Raising a lower bound a few operators at a time: one N–S σ bond and two lone pairs of thiazyl fluoride with its N–S bond stretched to 2.60 Å, with one electron removed

Thiazyl fluoride (FNS, SMILES N#SF), with its N–S bond stretched from 1.42 to 2.60 Å. We keep 6 electrons in 4 localized RHF/cc-pVDZ orbitals, and freeze the other 26. Filled in the mean field: 1 = s(S), 2 = p(S), 3 = σ(N–S). Empty: 4 = σ*(N–S).

Let a_p and b_p remove an up and a down electron from orbital p, and E_pq = a_p†a_q + b_p†b_q. Then H = Σ h_pq E_pq + ½ Σ (pq|rs) (E_pq E_rs − δ_qr E_ps) is defined by these rounded integrals, with h_pq = h_qp and (pq|rs) = (qp|rs) = (rs|pq). Any others are set to zero. That can drop small repulsion integrals, apart from their mean field, which we add to h. With that and the rounding, this H is only a model of the active space. Energies are in millihartree.
h11 = −2932, h22 = −2413, h33 = −2150, h44 = −1941, h13 = −112, h14 = 57, h34 = 383
(11|11) = 555, (11|22) = 483, (11|33) = 347, (11|44) = 336, (22|22) = 482, (22|33) = 326, (22|44) = 313, (33|33) = 417, (33|44) = 415, (44|44) = 443
(12|12) = 105, (13|13) = 48, (14|14) = 48, (23|23) = 15, (24|24) = 14, (34|34) = 169
(11|13) = −15, (11|14) = 14, (11|34) = −130, (22|13) = 6, (22|14) = −7, (22|34) = −108, (33|13) = 33, (33|14) = −33, (33|34) = 33, (44|13) = 19, (44|14) = −24, (44|34) = 70
(12|23) = 7, (12|24) = −9, (13|14) = −47, (14|34) = −7, (23|24) = −14

Here we take one electron away, and keep the same orbitals and geometry.

E₀ is the lowest energy of this finite-basis H for N↑ = 3 up and N↓ = 2 down electrons. Write u_p = a_p†a_p and d_p = b_p†b_p for the occupations. ⟨H⟩ is linear in the moments, the expectation values of normal-ordered products, which make up the reduced density matrices (RDMs). As H is real, we can take the state to be real, so that a product and its adjoint have the same moment. Minimizing ⟨H⟩ over all values of the moments that meet a chosen set of necessary conditions is a semidefinite program, and gives a lower bound (the variational 2-RDM method, or bootstrap).

The N-representability conditions that we impose are:
- Sum rules: ⟨(N↑ − 3)X⟩ = ⟨(N↓ − 2)X⟩ = 0, where X is 1, a_p†a_q or b_p†b_q.
- Box bounds: a product of occupations has a moment between 0 and 1, and any other moment is within ±0.5.
- ⟨A†A⟩ ≥ 0 for each single operator A that is a product of one or two creators or annihilators.
- The square O†O has ⟨O†O⟩ ≥ 0 for every real combination O of the operators in a chosen basis, so that their moment matrix ⟨A†B⟩ is positive semidefinite. It has a block for each way of changing N↑ and N↓: a†a (with b†b and 1), a†b, b†a, aa, ba, bb, a†a†, a†b†, b†b†, a, b, a† and b†. Complete blocks give the P (pair), Q (hole pair) and G (particle–hole) conditions.

This H is small enough to diagonalize, so we do that first. To make a trial state, we take the main kets of the exact lowest state, and optimize and round their amplitudes. This trial state, which we don't normalize, gives an upper bound. In its kets, pq creates the singlet pair a_p†b_q† + a_q†b_p†, pp creates a_p†b_p†, and a lone p creates a_p†.
ψ = 100|11 33 2⟩ − 30|11 44 2⟩ + 15|11 23 4⟩ − 6|11 34 2⟩ − 3|13 44 2⟩ − |33 44 2⟩
Its energy is U ≈ −8898.637. The orbitals hold 2.00, 1.00, 1.78 and 0.22 electrons. By the gap we mean U minus the lower bound, and by a gain or loss a rise or fall of the lower bound. We also solve with complete blocks beforehand, and use that bound and E₀ to judge our progress and decide when to stop.

We start with the operators that come nearest to annihilating ψ, those whose ⟨A†A⟩ in ψ is under 0.2 times its average over all states with this number and spin:
Block a†a: a1†a2, a1†a3, a1†a4, a2†a1, a2†a3, a2†a4, u4, b1†b2, b1†b3, b1†b4, d2, b3†b2, b4†b2, d4
Block a†b: all but a3†b1, a3†b3, a3†b4, a4†b1 and a4†b3
Block b†a: b1†a1, b1†a2, b1†a3, b1†a4, b3†a3, b4†a4
Block aa: a4a3
Block ba: b2a1, b2a2, b2a3, b4a3, b2a4, b3a4
Block bb: all but b3b1 and b4b1
Block a†b†: all but a3†b2†, a3†b3†, a3†b4†, a4†b2† and a4†b4†
Block b†b†: all but b2†b3† and b2†b4†
Block a: a4
Block b: b2, b4
Block a†: a1†, a2†
Block b†: b1†
The bound is then −9650.

At each step we look for single operators or small groups that would rule out the current minimizer, and shortlist them, mainly by cheap estimates that use ψ. We try each candidate by solving again, and keep the one that raises the bound most per operator. Those that we show or work through are picked afterwards: the winner, and a sample that favours large gains and violations. Choices are made before rounding, and ties or very near ties are broken arbitrarily. Gains, losses and computed bounds follow from the rounded gaps, so a very small gain or loss shows as zero. Moments, matrix entries, weights and other diagnostics are each rounded from unrounded values, so they can disagree in the last digits, or show as zero when small. Numbers are computed in floating point unless they are called proved. Proved bounds are rounded outwards, and the windows between them come from the printed numbers. By the minimizer we mean the optimal moments, taken near their analytic centre if they aren't unique.

The dual solution is a certificate: it writes ⟨H⟩ as the bound plus nonnegative terms, such as weighted squares. A term's slack is its value in ψ, so the slacks add up to the gap and show where the bound, or ψ, falls short. In a tight certificate, an operator's square can therefore have a large weight only if the operator nearly annihilates ψ. A certificate's split into squares isn't unique, so squares that we quote in different places can come from different splits.

Step 1. The gap is 751. We try 51 candidates, and show 11.
Terms with most slack, taking at most one from each block: 190(0.5 + ⟨b3†b4⟩) has 95; 338(0.5 + ⟨a3†b3†b4a4⟩) has 82.
(a) The minimizer has ⟨a1†b1†b4a3⟩ = 0.5 (0.00 in ψ; coefficient −94 in ⟨H⟩, counting every term with this moment), ⟨u1⟩ = 1.00, ⟨d4⟩ = 0.11, ⟨u1u3⟩ = 0.86 and ⟨d1d4⟩ = 0.04. For O = b1†b4 − 0.9 a3†a1,
⟨O†O⟩ = [⟨d4⟩ − ⟨d1d4⟩] + 0.81[⟨u1⟩ − ⟨u1u3⟩] − 1.8⟨a1†b1†b4a3⟩ = 0.07 + 0.11 − 0.90 = −0.72, against 0.10 in ψ.
Adding a3†a1 would constrain ⟨a1†b1†b3a3⟩ and ⟨a1†b1†b4a3⟩, whose box-bound terms have slack 48 + 47 = 95. It gains 86.
(b) The minimizer has ⟨d4a3†a4⟩ = −0.5 (0.02 in ψ; coefficient 140 in ⟨H⟩), ⟨a3†b1†b4a4⟩ = 0.5 (0.03 in ψ; coefficient −14 in ⟨H⟩), ⟨u3b1†b4⟩ = 0.5 (0.00 in ψ; coefficient −66 in ⟨H⟩), ⟨u3d1⟩ = 0.76, ⟨u3d3⟩ = 0.04, ⟨u3d4⟩ = 0.11, ⟨u4d4⟩ = 0.02, ⟨u3b1†b3⟩ = 0.08, ⟨u3b3†b4⟩ = −0.02 and ⟨a3†b3†b4a4⟩ = −0.5. For O = b4a4 + 0.8 b4a3 + 0.6 b3a3 − 0.5 b1a3,
⟨O†O⟩ = ⟨u4d4⟩ + 0.64⟨u3d4⟩ + 0.36⟨u3d3⟩ + 0.25⟨u3d1⟩ + 1.6⟨d4a3†a4⟩ + 1.2⟨a3†b3†b4a4⟩ − ⟨a3†b1†b4a4⟩ + 0.96⟨u3b3†b4⟩ − 0.8⟨u3b1†b4⟩ − 0.6⟨u3b1†b3⟩ = 0.29 (diagonal) − 2.37 (cross terms) = −2.08, against 0.25 in ψ.
Adding b1a3, b3a3 and b4a4 would constrain ⟨a3†b3†b4a4⟩, ⟨u4b3†b4⟩, ⟨d4a3†a4⟩, ⟨a3†b1†b4a4⟩ and ⟨u3b1†b4⟩, whose box-bound terms have slack 82 + 41 + 38 + 7 + 2 = 170. They gain 456, and separately they gain 2, 45 and 121.
Gains from other candidates: a3†a2 → 66; a3†a4 → 47; b3†b1 → 50; b4†b1 → 90; a3†b1 → 136; a3†b3 → 38; b1a3 → 2; b3a3 → 45; b4a4 → 121.
We keep b1a3, b3a3 and b4a4.

Step 2. The gap is 295.4. We try 50 candidates, and show 12.
(a) The minimizer has ⟨a1†b1†b4a4⟩ = −0.5 (−0.01 in ψ; coefficient 96 in ⟨H⟩), ⟨d1⟩ = 0.96, ⟨d4⟩ = 0.16, ⟨u1d4⟩ = 0.15 and ⟨u4d1⟩ = 0.52. For O = a1†b4 − 0.7 a4†b1,
⟨O†O⟩ = [⟨d4⟩ − ⟨u1d4⟩] + 0.49[⟨d1⟩ − ⟨u4d1⟩] + 1.4⟨a1†b1†b4a4⟩ = 0.01 + 0.22 − 0.70 = −0.47, against 0.41 in ψ.
Adding a4†b1 would constrain ⟨a1†b1†b4a4⟩ and ⟨a2†b1†b2a4⟩, whose box-bound terms have slack 47 + 9 = 56. It gains 46.6.
(b) The minimizer has ⟨a1†b1†b3a3⟩ = −0.5 (0.00 in ψ; coefficient 96 in ⟨H⟩), ⟨d3⟩ = 0.66, ⟨u1d3⟩ = 0.66 and ⟨u3d1⟩ = 0.96. For O = a1†b3 − a3†b1,
⟨O†O⟩ = [⟨d3⟩ − ⟨u1d3⟩] + [⟨d1⟩ − ⟨u3d1⟩] + 2⟨a1†b1†b3a3⟩ = 0.00 + 0.00 − 1.00 = −1.00, against 0.12 in ψ.
Adding a3†b1 would constrain ⟨a1†b1†b3a3⟩, ⟨a1†b1†b4a3⟩ and ⟨a2†b1†b2a3⟩, whose box-bound terms have slack 48 + 47 + 7 = 102. It gains 145.8.
(c) The minimizer has ⟨u2⟩ = 0.45 (0.98 in ψ), ⟨u2a1†a3⟩ = 0.5 (0.01 in ψ; coefficient −2 in ⟨H⟩), ⟨u1u2⟩ = 0.44 and ⟨u2u3⟩ = 0.45. For O = a1†a2 + a3†a2,
⟨O†O⟩ = [⟨u2⟩ − ⟨u1u2⟩] + [⟨u2⟩ − ⟨u2u3⟩] − 2⟨u2a1†a3⟩ = 0.01 + 0.00 − 1.00 = −0.99, against 0.10 in ψ.
Adding a3†a2 would constrain ⟨u2a1†a3⟩, ⟨a2†b3†b2a3⟩, ⟨a2†b4†b2a3⟩ and ⟨a2†b1†b2a3⟩, whose box-bound terms have slack 40 + 16 + 13 + 7 = 76. It gains 79.1.
Gains from other candidates: a3†a1 → 96.1; b2†b1 → 14.2; b2†b3 → 18.8; b3†b1 → 47.3; b4†b3 → 7.1; b1a1 → 74.5; a1†a2†, a2†a3† and a2†a4† → 55.2; a3†b2† → 79.4; a3† → 42.5.
We keep a3†b1, which moves an electron from s(S) to σ(N–S) and flips its spin. The new certificate has a3†b1 in the square of a3†b1 + 0.86 a1†b1 − 0.45 a1†b3 + 0.44 a1†b4 + …, with weight 106, and its cross terms with a3†b1 supply all of the coefficient 96 of ⟨a1†b1†b3a3⟩ in ⟨H⟩.

Step 3. The gap is 149.6. We try 50 candidates, and show 13.
Terms with most slack: 96(0.5 + ⟨a1†b1†b4a4⟩) has 47; 30(0.5 + ⟨a2†b3†b2a3⟩) has 16; 29(0.5 − ⟨u2b3†b4⟩) has 14.
(a) The minimizer has ⟨a1†b3†b4a4⟩ = 0.5 (0.03 in ψ; coefficient −14 in ⟨H⟩), ⟨d3⟩ = 0.78, ⟨d4⟩ = 0.16, ⟨u1d4⟩ = 0.16 and ⟨u4d3⟩ = 0.23. For O = a1†b4 + 0.6 a4†b3,
⟨O†O⟩ = [⟨d4⟩ − ⟨u1d4⟩] + 0.36[⟨d3⟩ − ⟨u4d3⟩] − 1.2⟨a1†b3†b4a4⟩ = 0.00 + 0.20 − 0.60 = −0.40, against 0.28 in ψ.
Adding a4†b3 would constrain ⟨a2†b3†b2a4⟩ and ⟨a1†b3†b4a4⟩, whose box-bound terms have slack 10 + 7 = 17. It gains 22.3.
(b) The minimizer has ⟨a2†b3†b2a3⟩ = −0.5 (0.03 in ψ; coefficient 30 in ⟨H⟩), ⟨u2⟩ = 0.57 (0.98 in ψ), ⟨d2⟩ = 0.09, ⟨u2u3⟩ = 0.56 and ⟨d2d3⟩ = 0.03. For O = a3†a2 + b3†b2,
⟨O†O⟩ = [⟨u2⟩ − ⟨u2u3⟩] + [⟨d2⟩ − ⟨d2d3⟩] + 2⟨a2†b3†b2a3⟩ = 0.01 + 0.06 − 1.00 = −0.93, against 0.19 in ψ.
Adding a3†a2 would constrain ⟨a2†b3†b2a3⟩ and ⟨a2†b4†b2a3⟩, whose box-bound terms have slack 16 + 13 = 29. It gains 30.2.
(c) The minimizer has ⟨u3⟩ = 0.99, ⟨u2d3⟩ = 0.56 and ⟨u3d2⟩ = 0.08. For O = a3†b2† + 0.8 a2†b3†,
⟨O†O⟩ = [1 − ⟨u3⟩ − ⟨d2⟩ + ⟨u3d2⟩] + 0.64[1 − ⟨u2⟩ − ⟨d3⟩ + ⟨u2d3⟩] + 1.6⟨a2†b3†b2a3⟩ = 0.00 + 0.13 − 0.80 = −0.67, against 0.17 in ψ.
Adding a3†b2† would constrain ⟨a2†b3†b2a3⟩ and ⟨a2†b4†b2a3⟩, whose box-bound terms have slack 16 + 13 = 29. It gains 28.6.
Gains from other candidates: u2 → 9.8; b2†b3 → 14.1; b4†b1 → 38.1; a3†b3 → 31.3; a3†b3 and a3†b4 → 61.0; a4†b1 → 51.3; b2†a2 → 13.2; b1a1 → 40.3; b3a2 and b4a2 → 42.7; a4†b4† → 55.6.
We keep a4†b4†, which puts a pair into σ*(N–S).

Step 4. The gap is 94.0. We try 48 candidates, and show 12.
Slack in each block or other part of the certificate, leaving out any that rounds to zero: box bounds 48, single operators 5, a†a 4, a†b 14, ba 8, a†b† 15.
(a) The minimizer has ⟨a2†b3†b2a3⟩ = −0.5 (0.03 in ψ; coefficient 30 in ⟨H⟩), ⟨u2d3⟩ = 0.47 (0.90 in ψ), ⟨u2⟩ = 0.55, ⟨u3⟩ = 0.99, ⟨d2⟩ = 0.17, ⟨d3⟩ = 0.69 and ⟨u3d2⟩ = 0.17. For O = a3†b2† + 0.8 a2†b3†,
⟨O†O⟩ = [1 − ⟨u3⟩ − ⟨d2⟩ + ⟨u3d2⟩] + 0.64[1 − ⟨u2⟩ − ⟨d3⟩ + ⟨u2d3⟩] + 1.6⟨a2†b3†b2a3⟩ = 0.01 + 0.15 − 0.80 = −0.64, against 0.17 in ψ.
Adding a3†b2† would constrain ⟨a2†b3†b2a3⟩ and ⟨a2†b4†b2a3⟩, whose box-bound terms have slack 16 + 13 = 29. It gains 28.8.
(b) The minimizer has ⟨a2†b4†b2a3⟩ = 0.5 (0.04 in ψ; coefficient −28 in ⟨H⟩) and ⟨u2d4⟩ = 0.04. For O = b4a2 − 0.9 b2a3,
⟨O†O⟩ = ⟨u2d4⟩ + 0.81⟨u3d2⟩ − 1.8⟨a2†b4†b2a3⟩ = 0.04 + 0.14 − 0.90 = −0.72, against 0.028 in ψ.
Adding b4a2 would constrain ⟨a2†b4†b2a3⟩, whose box-bound term has slack 13. It gains 12.4.
(c) The minimizer has ⟨a2†b3†b2a4⟩ = 0.5 (0.13 in ψ; coefficient −28 in ⟨H⟩), ⟨u4d2⟩ = 0.13 and ⟨d2a3†a4⟩ = 0.01. For O = b3a2 + 0.9 b2a3 − 0.9 b2a4,
⟨O†O⟩ = ⟨u2d3⟩ + 0.81⟨u3d2⟩ + 0.81⟨u4d2⟩ + 1.8⟨a2†b3†b2a3⟩ − 1.8⟨a2†b3†b2a4⟩ − 1.62⟨d2a3†a4⟩ = 0.47 + 0.14 + 0.11 − 0.90 − 0.90 − 0.02 = −1.10, against 0.75 in ψ.
Adding b3a2 would constrain ⟨a2†b3†b2a3⟩ and ⟨a2†b3†b2a4⟩, whose box-bound terms have slack 16 + 10 = 26. It gains 15.3.
Gains from other candidates: a3†a2 → 31.3; a4†a2 → 29.9; b2†b3 → 15.5; b3†b4 → 1.8; a3†b3 and a3†b4 → 58.9; a3†b4 → 14.7; b3†a2 → 2.7; a1†a2† and a2†a4† → 17.6; a3†b3† → 30.5.
We keep a3†a2, which moves an electron from p(S) to σ(N–S). The new certificate has a3†a2 in the square of a3†a2 + 0.62 a1†a2 + 0.33 b1†b2 + 0.31 b3†b2 + …, with weight 48, and its cross terms with a3†a2 supply all of the coefficient 30 of ⟨a2†b3†b2a3⟩ in ⟨H⟩.

Step 5. The gap is 62.7. We try 47 candidates, and show 10.
Slack by part: box bounds 19, single operators 5, a†a 8, a†b 10, ba 8, a†b† 13.
Terms with most slack: the square of a1†b1† + 0.68 a4†b3† + 0.37 a4†b4† − 0.29 a1†b4† + … with weight 96 has 13; 28(0.5 − ⟨a2†b3†b2a4⟩) has 10.
(a) The minimizer has ⟨a2†b1†b2a4⟩ = 0.5 (0.00 in ψ; coefficient −18 in ⟨H⟩), ⟨a2†b3†b2a4⟩ = 0.5 (0.13 in ψ; coefficient −28 in ⟨H⟩), ⟨u2⟩ = 0.51 (0.98 in ψ), ⟨d2⟩ = 0.23, ⟨u2u4⟩ = 0.03, ⟨d1d2⟩ = 0.18, ⟨d2d3⟩ = 0.04 and ⟨d2b1†b3⟩ = 0.08. For O = b1†b2 − 0.9 a4†a2 + 0.8 b3†b2,
⟨O†O⟩ = [⟨d2⟩ − ⟨d1d2⟩] + 0.81[⟨u2⟩ − ⟨u2u4⟩] + 0.64[⟨d2⟩ − ⟨d2d3⟩] − 1.8⟨a2†b1†b2a4⟩ − 1.6⟨d2b1†b3⟩ − 1.44⟨a2†b3†b2a4⟩ = 0.05 + 0.39 + 0.12 − 0.90 − 0.13 − 0.72 = −1.19, against 0.53 in ψ.
Adding a4†a2 gains 37.0.
(b) The minimizer has ⟨d3⟩ = 0.64, ⟨u2d2⟩ = 0.03 and ⟨u4d3⟩ = 0.21. For O = a2†b2 + 0.8 a4†b3,
⟨O†O⟩ = [⟨d2⟩ − ⟨u2d2⟩] + 0.64[⟨d3⟩ − ⟨u4d3⟩] − 1.6⟨a2†b3†b2a4⟩ = 0.20 + 0.28 − 0.80 = −0.32, against 0.36 in ψ.
Adding a4†b3 gains 10.0.
Gains from other candidates: u2, u3 and b3†b4 → 28.4; a3†b4 → 1.2; a4†b1 → 6.3; b2†a2 → 6.8; a1†a3† and a3†a4† → 18.2; a3†b3† → 28.6; a3†b4† → 15.1; a4†b2† → 11.7.
We keep a4†a2, which moves an electron from p(S) to σ*(N–S).

If a square averages to −v at the minimizer, forcing it up to zero should raise the bound by about kv²/2, where k is its stiffness. A new operator often gains more than that, since it allows other squares too. One extra solve gives the stiffness of every square: 1/k = gᵀ(∇²Φ)⁻¹g, where g is the gradient of that average with respect to the independent moments, and Φ = −μ Σ log det is the interior-point solver's barrier, summed over the blocks and scalar inequalities, at the central path's point with μ = gap/200. These estimates can be a poor guide, so we leave them out at steps where box bounds account for much of the gap.

Step 6. The gap is 25.71. We try 43 candidates, and show 9.
Slack by part: single operators 2.9, a†a 5.3, a†b 7.8, ba 4.9, a†b† 4.8.
Terms with most slack: the square of a3†b1 − 0.88 a1†b3 + 0.73 a1†b4 + 0.32 a1†b1 + … with weight 59 has 7; the square of a1†b1† + 0.43 a1†b4† + 0.17 a2†b2† + 0.15 a4†b4† + … with weight 303 has 5.
(a) The minimizer has ⟨u1u2⟩ = 0.72 (0.98 in ψ) and ⟨u2a1†a4⟩ = −0.13 (0.00 in ψ; coefficient 4 in ⟨H⟩). For A = a1†a2† and B = a2†a4†,
⟨A†A⟩ = 1 − ⟨u1⟩ − ⟨u2⟩ + ⟨u1u2⟩ = 0
⟨A†B⟩ = ⟨a1†a4⟩ − ⟨u2a1†a4⟩ = 0.18, ⟨B†B⟩ = 1 − ⟨u2⟩ − ⟨u4⟩ + ⟨u2u4⟩ = 0
So O = A − B has ⟨O†O⟩ = −0.36, against 0 in ψ.
Adding a1†a2† and a2†a4† would give the enlarged matrix the lowest eigenvalue −0.18, whose eigenvector's square has stiffness 310, which suggests a gain of 5.0. They gain 5.12.
(b) The minimizer has ⟨u3⟩ = 0.97 (0.88 in ψ), ⟨a3†b3†b4a4⟩ = −0.35 (−0.26 in ψ; coefficient 338 in ⟨H⟩), ⟨u3d3⟩ = 0.80 (0.86 in ψ), ⟨u4⟩ = 0.31, ⟨d3⟩ = 0.82, ⟨d4⟩ = 0.16 and ⟨u4d4⟩ = 0.16. For O = a3†b3† + 0.4 a4†b4†,
⟨O†O⟩ = [1 − ⟨u3⟩ − ⟨d3⟩ + ⟨u3d3⟩] + 0.16[1 − ⟨u4⟩ − ⟨d4⟩ + ⟨u4d4⟩] + 0.8⟨a3†b3†b4a4⟩ = 0.010 + 0.110 − 0.280 = −0.160, against 0.009 in ψ.
Adding a3†b3† would give eigenvalue −0.19 and stiffness 44, so we expect 0.79. It gains 19.89.
(c) The minimizer has ⟨u3a1†a4⟩ = 0.24 (0.00 in ψ; coefficient −66 in ⟨H⟩) and ⟨u2b3†b4⟩ = 0.30 (0.00 in ψ; coefficient −216 in ⟨H⟩). For A = a1†a4, B = u2, C = u3 and D = b3†b4,
⟨A†A⟩ = ⟨u4⟩ − ⟨u1u4⟩ = 0.02
⟨A†B⟩ = ⟨u2a1†a4⟩ = −0.13, ⟨B†B⟩ = ⟨u2⟩ = 0.75
⟨A†C⟩ = ⟨u3a1†a4⟩ = 0.24, ⟨B†C⟩ = ⟨u2u3⟩ = 0.72, ⟨C†C⟩ = ⟨u3⟩ = 0.97
⟨A†D⟩ = ⟨a1†b4†b3a4⟩ = 0.00, ⟨B†D⟩ = ⟨u2b3†b4⟩ = 0.30, ⟨C†D⟩ = ⟨u3b3†b4⟩ = −0.02, ⟨D†D⟩ = ⟨d4⟩ − ⟨d3d4⟩ = 0.16
So O = A + 0.8B − 0.7C − 0.6D has ⟨O†O⟩ = −0.62, against 0.076 in ψ.
Adding u2, u3 and b3†b4 would give eigenvalue −0.29 and stiffness 220, so we expect 9.3. They gain 13.65, and separately they gain 2.23, 3.70 and 1.61.
Gains from other candidates: a3†b3 → 7.49; b1a1 → 1.55; b1a4 → 1.03; b4b1 → 2.55; a3†b4† → 7.65; b2†b3† → 2.55.
We keep a3†b3†, which puts a pair into σ(N–S). To see why a3†b3† and a4†b4† go together, note that a3†b3†|11 44 2⟩ = a4†b4†|11 33 2⟩. These kets have amplitudes −30 and 100 in ψ, so they cancel in a3†b3† + 0.3 a4†b4†. Its square averages to 0 in ψ, against 0.077 for a3†b3† alone. The new certificate has a3†b3† in the square of a3†b3† + 0.4 a1†b1† + 0.33 a3†b1† + 0.28 a4†b4† + …, with weight 174, and its cross terms with a3†b3† supply 99 of the coefficient 338 of ⟨a3†b3†b4a4⟩ in ⟨H⟩.

Step 7. The gap is 5.82. We try 37 candidates, and show 11.
Terms with most slack: the square of a1†b4 + 0.71 a1†b1 + 0.63 a1†b3 + 0.34 a3†b1 + … with weight 121 has 1.6; the square of a1†a2 + 0.69 b3†b2 + 0.52 b1†b2 − 0.35 b4†b2 + … with weight 72 has 1.1; the square of a1†b1† + 0.5 a1†b4† − 0.29 a1†b3† − 0.27 a3†b1† + … with weight 310 has 1.0.
(a) The minimizer has ⟨a2†b3†b2a4⟩ = 0.27 (0.13 in ψ; coefficient −28 in ⟨H⟩), ⟨u2d2⟩ = 0.08 (0.00 in ψ), ⟨d2⟩ = 0.09, ⟨d3⟩ = 0.83 and ⟨u4d3⟩ = 0.04. For O = a2†b2 + 0.3 a4†b3,
⟨O†O⟩ = [⟨d2⟩ − ⟨u2d2⟩] + 0.09[⟨d3⟩ − ⟨u4d3⟩] − 0.6⟨a2†b3†b2a4⟩ = 0.010 + 0.071 − 0.162 = −0.081, against 0.019 in ψ.
Adding a4†b3 would give eigenvalue −0.076 and stiffness 210, so we expect 0.61. It gains 1.63.
(b) The minimizer has ⟨u3a1†a4⟩ = 0.07 (0.00 in ψ; coefficient −66 in ⟨H⟩) and ⟨u2a1†a4⟩ = −0.031 (−0.002 in ψ; coefficient 4 in ⟨H⟩). For A = a1†a4, B = u3, C = u2 and D = b3†b4,
⟨A†A⟩ = ⟨u4⟩ − ⟨u1u4⟩ = 0.006
⟨A†B⟩ = ⟨u3a1†a4⟩ = 0.069, ⟨B†B⟩ = ⟨u3⟩ = 0.92
⟨A†C⟩ = ⟨u2a1†a4⟩ = −0.031, ⟨B†C⟩ = ⟨u2u3⟩ = 0.86, ⟨C†C⟩ = ⟨u2⟩ = 0.94
⟨A†D⟩ = ⟨a1†b4†b3a4⟩ = −0.001, ⟨B†D⟩ = ⟨u3b3†b4⟩ = −0.06, ⟨C†D⟩ = ⟨u2b3†b4⟩ = 0.02, ⟨D†D⟩ = ⟨d4⟩ − ⟨d3d4⟩ = 0.08
So O = A − 0.6B + 0.5C − 0.4D has ⟨O†O⟩ = −0.081, against 0.033 in ψ.
Adding u2, u3 and b3†b4 would give eigenvalue −0.059 and stiffness 430, so we expect 0.75. They gain 0.68, and separately they gain 0.04, 0.15 and 0.08.
(c) The minimizer has ⟨u3⟩ = 0.918 (0.884 in ψ), ⟨u3b3†b4⟩ = −0.064 (−0.052 in ψ; coefficient 66 in ⟨H⟩), ⟨d4⟩ = 0.082, ⟨u3d3⟩ = 0.83, ⟨u3d4⟩ = 0.011 and ⟨b3†b4⟩ = 0.005. For O = a3†b4† + 0.6 a3†b3†,
⟨O†O⟩ = [1 − ⟨u3⟩ − ⟨d4⟩ + ⟨u3d4⟩] + 0.36[1 − ⟨u3⟩ − ⟨d3⟩ + ⟨u3d3⟩] + 1.2[⟨u3b3†b4⟩ − ⟨b3†b4⟩] = 0.011 + 0.030 − 0.083 = −0.042, against 0.0008 in ψ.
Adding a3†b4† would give eigenvalue −0.045 and stiffness 3.1, so we expect less than 0.01. It gains 2.24.
Gains from other candidates: u3 → 0.15; a4†a3 → 0.29; b2†b3 → 0.74; b2†b4 → 0.04; b3†b4 → 0.08; b2†a2, b3†a4 and b4†a3 → 0.17; a1†a3† and a3†a4† → 0.68; a4†b2† → 0.76.
We keep a3†b4†, which puts a pair into σ(N–S) and σ*(N–S).

Step 8. The gap is 3.58. We try 37 candidates, and show 10.
Slack by part: a†a 1.89, a†b 0.28, ba 0.65, bb 0.01, a†b† 0.74, b†b† 0.01.
Terms with most slack: the square of a1†a2 − 0.61 a2†a1 + 0.6 a2†a4 + 0.55 b3†b2 + … with weight 31 has 0.8; the square of a1†b1† − 0.67 a1†b3† + 0.58 a1†b4† − 0.46 a3†b1† + … with weight 151 has 0.7; the square of b4a4 + 0.75 b3a4 + 0.74 b4a3 + 0.51 b3a3 + … with weight 272 has 0.5.
(a) The minimizer has ⟨a2†b3†b2a4⟩ = 0.261 (0.13 in ψ; coefficient −28 in ⟨H⟩), ⟨u2d3⟩ = 0.842 (0.90 in ψ), ⟨u2⟩ = 0.950, ⟨u4⟩ = 0.16, ⟨d2⟩ = 0.08, ⟨d3⟩ = 0.842 and ⟨u4d2⟩ = 0.06. For O = a2†b3† − 0.3 a4†b2†,
⟨O†O⟩ = [1 − ⟨u2⟩ − ⟨d3⟩ + ⟨u2d3⟩] + 0.09[1 − ⟨u4⟩ − ⟨d2⟩ + ⟨u4d2⟩] − 0.6⟨a2†b3†b2a4⟩ = 0.050 + 0.074 − 0.157 = −0.033, against 0.020 in ψ.
Adding a4†b2† would give eigenvalue −0.040 and stiffness 550, so we expect 0.44. It gains 0.89.
(b) The minimizer has ⟨u4⟩ = 0.163, ⟨u2u4⟩ = 0.113 and ⟨d2d3⟩ = 0.00. For O = a2†a4 − 0.3 b2†b3,
⟨O†O⟩ = [⟨u4⟩ − ⟨u2u4⟩] + 0.09[⟨d3⟩ − ⟨d2d3⟩] − 0.6⟨a2†b3†b2a4⟩ = 0.050 + 0.076 − 0.157 = −0.031, against 0.023 in ψ.
Adding b2†b3 would give eigenvalue −0.051 and stiffness 760, so we expect 1.0. It gains 1.47.
(c) The minimizer has ⟨u1u4⟩ = 0.157 (0.136 in ψ) and ⟨d3⟩ = 0.84 (0.90 in ψ). For A = a1†a4, B = b1†b3, C = a3†a4 and D = d4,
⟨A†A⟩ = ⟨u4⟩ − ⟨u1u4⟩ = 0.0053
⟨A†B⟩ = ⟨a1†b3†b1a4⟩ = −0.0001, ⟨B†B⟩ = ⟨d3⟩ − ⟨d1d3⟩ = 0.0028
⟨A†C⟩ = −⟨u4a1†a3⟩ = −0.0253, ⟨B†C⟩ = ⟨a3†b3†b1a4⟩ = −0.0024, ⟨C†C⟩ = ⟨u4⟩ − ⟨u3u4⟩ = 0.107
⟨A†D⟩ = ⟨d4a1†a4⟩ = 0.0013, ⟨B†D⟩ = ⟨d4b1†b3⟩ = 0.0125, ⟨C†D⟩ = ⟨d4a3†a4⟩ = 0.020, ⟨D†D⟩ = ⟨d4⟩ = 0.080
So O = A + 0.6B + 0.3C − 0.2D has ⟨O†O⟩ = −0.0029, against 0.0070 in ψ.
Adding a3†a4 would give eigenvalue −0.0029 and stiffness 30000, so we expect 0.13. It gains 0.22.
Gains from other candidates: u2 and u3 → 0.79; u3 → 0.27; a3†b3 → 0.80; a4†b3 → 1.36; b3a1 → 0.97; a1†a2† and a2†a3† → 0.21; a1†a3† and a3†a4† → 0.88.
We keep b2†b3, which moves an electron from σ(N–S) to p(S). Note that a2†a4|11 23 4⟩ = b2†b3|11 33 2⟩. These kets have amplitudes 15 and 100 in ψ, so they cancel in a2†a4 − 0.15 b2†b3. Its square averages to 0.00087 in ψ, against 0.019 for a2†a4 alone. The new certificate has b2†b3 in the square of b1†b2 − 0.85 a2†a4 + 0.48 a2†a1 + 0.14 b2†b3 + …, with weight 51, and its cross terms with b2†b3 supply −12 of the coefficient −28 of ⟨a2†b3†b2a4⟩ in ⟨H⟩.

Step 9. The gap is 2.114. We try 35 candidates, and show 10.
Slack by part: a†a 0.67, a†b 0.30, ba 0.61, a†b† 0.53.
(a) The minimizer has ⟨a1†b3†b4a4⟩ = 0.044 (0.026 in ψ; coefficient −14 in ⟨H⟩) and ⟨a1†b2†b4a2⟩ = −0.0007 (−0.0039 in ψ; coefficient −18 in ⟨H⟩). For A = a1†b4, B = a2†b2 and C = a4†b3,
⟨A†A⟩ = ⟨d4⟩ − ⟨u1d4⟩ = 0.0011
⟨A†B⟩ = −⟨a1†b2†b4a2⟩ = 0.0007, ⟨B†B⟩ = ⟨d2⟩ − ⟨u2d2⟩ = 0.035
⟨A†C⟩ = −⟨a1†b3†b4a4⟩ = −0.044, ⟨B†C⟩ = −⟨a2†b3†b2a4⟩ = −0.148, ⟨C†C⟩ = ⟨d3⟩ − ⟨u4d3⟩ = 0.84
So O = A + 0.5B + 0.14C has ⟨O†O⟩ = −0.0060, against 0.0011 in ψ.
Adding a4†b3 would give eigenvalue −0.012 and stiffness 2700, so we expect 0.19. It gains 0.453.
(b) The minimizer has ⟨u3d3⟩ = 0.839 (0.861 in ψ), ⟨a1†b3†b4a4⟩ = 0.044 (0.026 in ψ; coefficient −14 in ⟨H⟩), ⟨a3†b1†b4a4⟩ = 0.038 (0.026 in ψ; coefficient −14 in ⟨H⟩), ⟨u1d3⟩ = 0.88, ⟨u3d1⟩ = 0.88, ⟨u4d4⟩ = 0.0794, ⟨d3a1†a3⟩ = 0.004, ⟨u3b1†b3⟩ = 0.004, ⟨a1†b3†b1a3⟩ = 0.00 and ⟨a3†b3†b4a4⟩ = −0.2554. For O = b4a4 + 0.3 b3a3 − 0.05 b3a1 − 0.04 b1a3,
⟨O†O⟩ = ⟨u4d4⟩ + 0.09⟨u3d3⟩ + 0.0025⟨u1d3⟩ + 0.0016⟨u3d1⟩ + 0.6⟨a3†b3†b4a4⟩ − 0.1⟨a1†b3†b4a4⟩ − 0.08⟨a3†b1†b4a4⟩ − 0.03⟨d3a1†a3⟩ − 0.024⟨u3b1†b3⟩ + 0.004⟨a1†b3†b1a3⟩ = 0.1585 (diagonal) − 0.1609 (cross terms) = −0.0024, against 0.00065 in ψ.
Adding b3a1 would give eigenvalue −0.0028 and stiffness 82000, so we expect 0.32. It gains 0.710.
Gains from other candidates: u2 and u3 → 0.391; b3†b4 → 0.214; a3†b3 → 0.326; a3†b3 and a4†b3 → 0.795; a3†b4 → 0.441; b1a4 → 0.227; a1†a2† and a2†a4† → 0.376; a3†b2† → 0.277.
We keep b3a1, which takes a pair from s(S) and σ(N–S).

Step 10. The gap is 1.404. We try 35 candidates.
Slack by part: a†a 0.52, a†b 0.28, ba 0.31, a†b† 0.28, b†b† 0.01.
Terms with most slack: the square of b1†b2 − 0.8 a2†a4 + 0.48 a2†a1 + 0.46 b3†b2 + … with weight 48 has 0.27; the square of a1†b1† − 0.73 a4†b1† − 0.69 a3†b1† − 0.34 a4†b3† + … with weight 145 has 0.24.
As a check, we then solve for each operator not yet in block a†a, with these gains: the constant → 0.006; u1 → 0.006; u2 → 0.036; a3†a1 → 0.030; u3 → 0.007; a3†a4 → 0.022; a4†a1 → 0.027; a4†a3 → 0.228; d1 → 0.007; b2†b1 → 0.002; b2†b4 → 0.004; b3†b1 → 0.001; d3 → 0.006; b3†b4 → 0.191; b4†b1 → 0.011; b4†b3 → 0.004.
And for each not yet in block a†b: a3†b3 → 0.244; a3†b4 → 0.369; a4†b1 → 0.019; a4†b3 → 0.366.
And for each not yet in block ba: b1a1 → 0.120; b4a1 → 0.109; b1a2 → 0.000; b3a2 → 0.000; b4a2 → 0.000; b1a4 → 0.238.
And for each not yet in block bb: b3b1 → 0.002; b4b1 → 0.091.
And for each not yet in block a†b†: a3†b2† → 0.196; a4†b2† → 0.062.
And for each not yet in block b†b†: b2†b3† → 0.091; b2†b4† → 0.002.
The best of these is also the best of our candidates. We keep a3†b4, which moves an electron from σ*(N–S) to σ(N–S) and flips its spin.

Step 11. The gap is 1.035. We try 34 candidates, and show 9.
Slack by part: a†a 0.35, a†b 0.17, ba 0.21, bb 0.03, a†b† 0.25, b†b† 0.03.
add | lowest eigenvector of the enlarged matrix | eigenvalue −v | eigenvector's square in ψ | k | kv²/2 | gain
u2, u3 | 0.7 a1†a4 + 0.4 d2 + 0.4 u2 − 0.4 u3 + … | −0.016 | 0.0023 | 1200 | 0.15 | 0.319
a4†a1 | b1†b4 − 0.2 a1†a3 + 0.1 d2 + 0.03 a4†a1 + … | −0.00057 | 0.0012 | 72000 | 0.012 | 0.013
a4†a3 | 0.8 b1†b4 + 0.4 d2 − 0.3 u4 − 0.1 a4†a3 + … | −0.0041 | 0.00057 | 21000 | 0.18 | 0.156
a4†b1 | 0.6 a4†b4 − 0.5 a1†b4 − 0.4 a1†b1 + 0.04 a4†b1 + … | −0.0011 | 0.00053 | 140000 | 0.085 | 0.077
b1a1 | 0.8 b4a4 + 0.5 b4a3 + 0.3 b3a3 + 0.021 b1a1 + … | −0.00043 | 0.00029 | 720000 | 0.067 | 0.147
b1a4 | b3a4 + 0.2 b3a3 − 0.1 b1a4 − 0.1 b4a4 + … | −0.0017 | 0.00041 | 89000 | 0.13 | 0.150
a1†a2†, a2†a4† | 0.7 a1†a2† − 0.7 a2†a4† | −0.018 | 0 | 1200 | 0.19 | 0.310
a1†a3†, a3†a4† | 0.7 a1†a3† + 0.7 a3†a4† | −0.018 | 0 | 1200 | 0.19 | 0.310
b2†b3† | b1†b2† − 0.1 b2†b3† | −0.0012 | 0.00011 | 77000 | 0.055 | 0.046
We keep u2 and u3. Note that u3|11 33 2⟩ = u2|11 33 2⟩. So this ket of ψ is annihilated by u3 − u2. Its square averages to 0.14 in ψ, against 0.88 for u3 alone. The new certificate has u2 in the square of b1†b4 + 0.77 a1†a4 + 0.51 d2 + 0.36 u2 − 0.35 u3 − 0.03 a1†a3 + …, with weight 29, and its cross terms with u2 supply −0.69 of the coefficient −2 of ⟨u2a1†a3⟩ in ⟨H⟩.

Step 12. The gap is 0.716. We try 27 candidates, and show 7.
Slack by part: a†a 0.11, a†b 0.14, ba 0.23, a†b† 0.24.
add | eigenvector | −v | in ψ | k | kv²/2 | gain
a3†a1 | 0.7 b1†b4 − 0.5 b1†b3 + 0.4 a1†a4 + 0.06 a3†a1 + … | −0.00038 | 0.00048 | 500000 | 0.036 | 0.036
b4†b3 | 0.6 a1†a4 + 0.5 b1†b3 + 0.3 b1†b4 − 0.03 b4†b3 + … | −0.00085 | 0.00038 | 150000 | 0.054 | 0.046
a3†b3, a4†b3 | 0.7 a3†b3 − 0.7 a2†b2 − 0.3 a4†b3 − 0.09 a3†b1 + … | −0.010 | 0.0004 | 780 | 0.039 | 0.325
a4†b3 | 0.7 a2†b2 − 0.6 a3†b4 + 0.3 a4†b3 + 0.2 a1†b3 + … | −0.0032 | 0.00032 | 2200 | 0.011 | 0.123
b1a1 | 0.9 b4a4 + 0.4 b4a3 + 0.3 b3a3 + 0.021 b1a1 + … | −0.00045 | 0.00030 | 870000 | 0.088 | 0.151
b1a4 | b3a4 − 0.2 b4a4 + 0.1 b3a3 − 0.1 b1a4 + … | −0.0017 | 0.00048 | 110000 | 0.16 | 0.143
a1†a2†, a2†a4† | 0.7 a1†a2† − 0.7 a2†a4† | −0.0020 | 0 | 27000 | 0.054 | 0.051
We keep a3†b3 and a4†b3. Note that a3†b3|11 23 4⟩ = a4†b3|11 33 2⟩ and a3†b3|11 34 2⟩ = −a4†b3|11 33 2⟩. In ψ, |11 23 4⟩, |11 34 2⟩ and |11 33 2⟩ have amplitudes 15, −6 and 100, so they cancel in a3†b3 − 0.21 a4†b3. Its square averages to 0.00077 in ψ, against 0.039 for a3†b3 alone. The new certificate has a4†b3 in the square of a4†b4 − 0.87 a3†b3 − 0.55 a1†b1 − 0.49 a3†b4 + 0.4 a4†b3 + …, with weight 170, and its cross terms with a4†b3 supply 67 of the coefficient 338 of ⟨a3†b3†b4a4⟩ in ⟨H⟩.

With 16 operators added, the bound is −8899.028 and the gap is 0.391. We stop here, because little is left to gain in this way.

To judge what completing one block would gain, we can add up kv²/2 over the negative eigenvectors that it would have at the last minimizer:
block | lowest eigenvalue | Σ kv²/2 | gain
a†a | −0.0012 | 0.11 | 0.167
a†b | −0.00060 | 0.10 | 0.143
b†a | −0.00026 | 0.010 | 0.018
aa | 0.021 | 0 | 0.000
ba | −0.00031 | 0.11 | 0.093
bb | −0.00054 | 0.015 | 0.022
a†a† | −0.0011 | 0.076 | 0.047
a†b† | −0.0015 | 0.062 | 0.081
b†b† | −0.00054 | 0.015 | 0.022
Completing every block, which gives all of P, Q and G, would leave a gap of 0.192. Adding the T1 and T2 conditions as well, ⟨O†O + OO†⟩ ≥ 0 for every cubic O, would leave 0.192.

To see which of the first 11 choices still matter, we take each out of the final basis in turn:
operators | gain when added | loss if removed now
b1a3, b3a3, b4a4 | 456 | 0.263
a3†b1 | 145.8 | 0.032
a4†b4† | 55.6 | 48.5
a3†a2 | 31.3 | 0.114
a4†a2 | 37.0 | 9.18
a3†b3† | 19.89 | 1.338
a3†b4† | 2.24 | 0.722
b2†b3 | 1.47 | 0.000
b3a1 | 0.710 | 0.175
a3†b4 | 0.369 | 0.071
u2, u3 | 0.319 | 0.330

A cheaper search takes the candidate with the highest score per operator at each step, without trying the others. Let −v be the lowest eigenvalue that the candidate's block would have at the minimizer, and s the average in ψ of that eigenvector's square. From the same start, each score picks up to 14 operators, and stops sooner if it finds no candidate that fits. These are its picks, and the gap after each:
By the violation v: a3†b1 → 615; a4†b4† → 552; a3†b4 → 453; a4†a2 → 415; a3†b3 → 339; a4†b3 → 8.07; a3†b3† → 4.05; a3†a2 → 2.118; b2†b3 → 1.737; a3†b4† → 1.013; a1†a2† and a2†a4† → 0.671; a4†b1 → 0.255; a4†b2† → 0.221.
By the relative violation v/(v + s): a3†b4† → 669; a3†b4 → 563; b3†a1 → 521; b4b1 → 521; a3†a2 → 504; b3†a2 → 497; a3†b3† → 445; a4†b4† → 301; a3†b3 → 283.6; a4†b3 → 17.63; a4†a2 → 1.861; a3†b2† → 1.750; a4†b1 → 0.786; a3†b1 → 0.661.
By their product v²/(v + s): a3†b1 → 615; a3†b4 → 516; a4†b1 → 425; a4†b3 → 244.6; a3†b3 → 14.63; u2 and u3 → 4.29; a3†b3† and a4†b4† → 0.967; a4†b2† → 0.236; a3†b4† → 0.229; a3†a4 → 0.219; a4†a2 → 0.211; a3†a2 → 0.206.
The search above left 0.716 after 14 operators.

The sum-of-squares certificate for the conditions that we chose, rounded to rational numbers and verified in exact arithmetic, proves E₀ ≥ −8899.029. These are some of its main squares:
weight | operator | slack
552 | a1†b1† − 0.25 a1†b3† − 0.21 a1†b4† + 0.19 a2†b2† + … | 0.084
280 | b4a4 + 0.41 b3a4 + 0.4 b3a3 + 0.24 b4a3 + … | 0.080
213 | a4†b4 − 0.62 a3†b3 − 0.46 a3†b4 − 0.43 a1†b1 + … | 0.046
109 | a3†b3 + 0.39 a1†b1 − 0.28 a3†b4 − 0.17 a2†b2 + … | 0.020
74 | a1†a2 + 0.79 b1†b2 + 0.7 b3†b2 − 0.28 b4†b2 + … | 0.005
63 | a3†b3† + 0.75 a1†b4† − 0.42 a1†b3† + 0.36 a4†b3† + … | 0.0001
Since a1†b1† puts an electron into the nearly full s(S), it nearly annihilates ψ, and its square averages to only 0.0001 there.

With the trial state, we have proved −8899.029 ≤ E₀ ≤ −8898.637, a window of 0.392. Our earlier diagonalization gave E₀ ≈ −8898.829, so the lower bound is off by 0.200 and the upper by 0.192.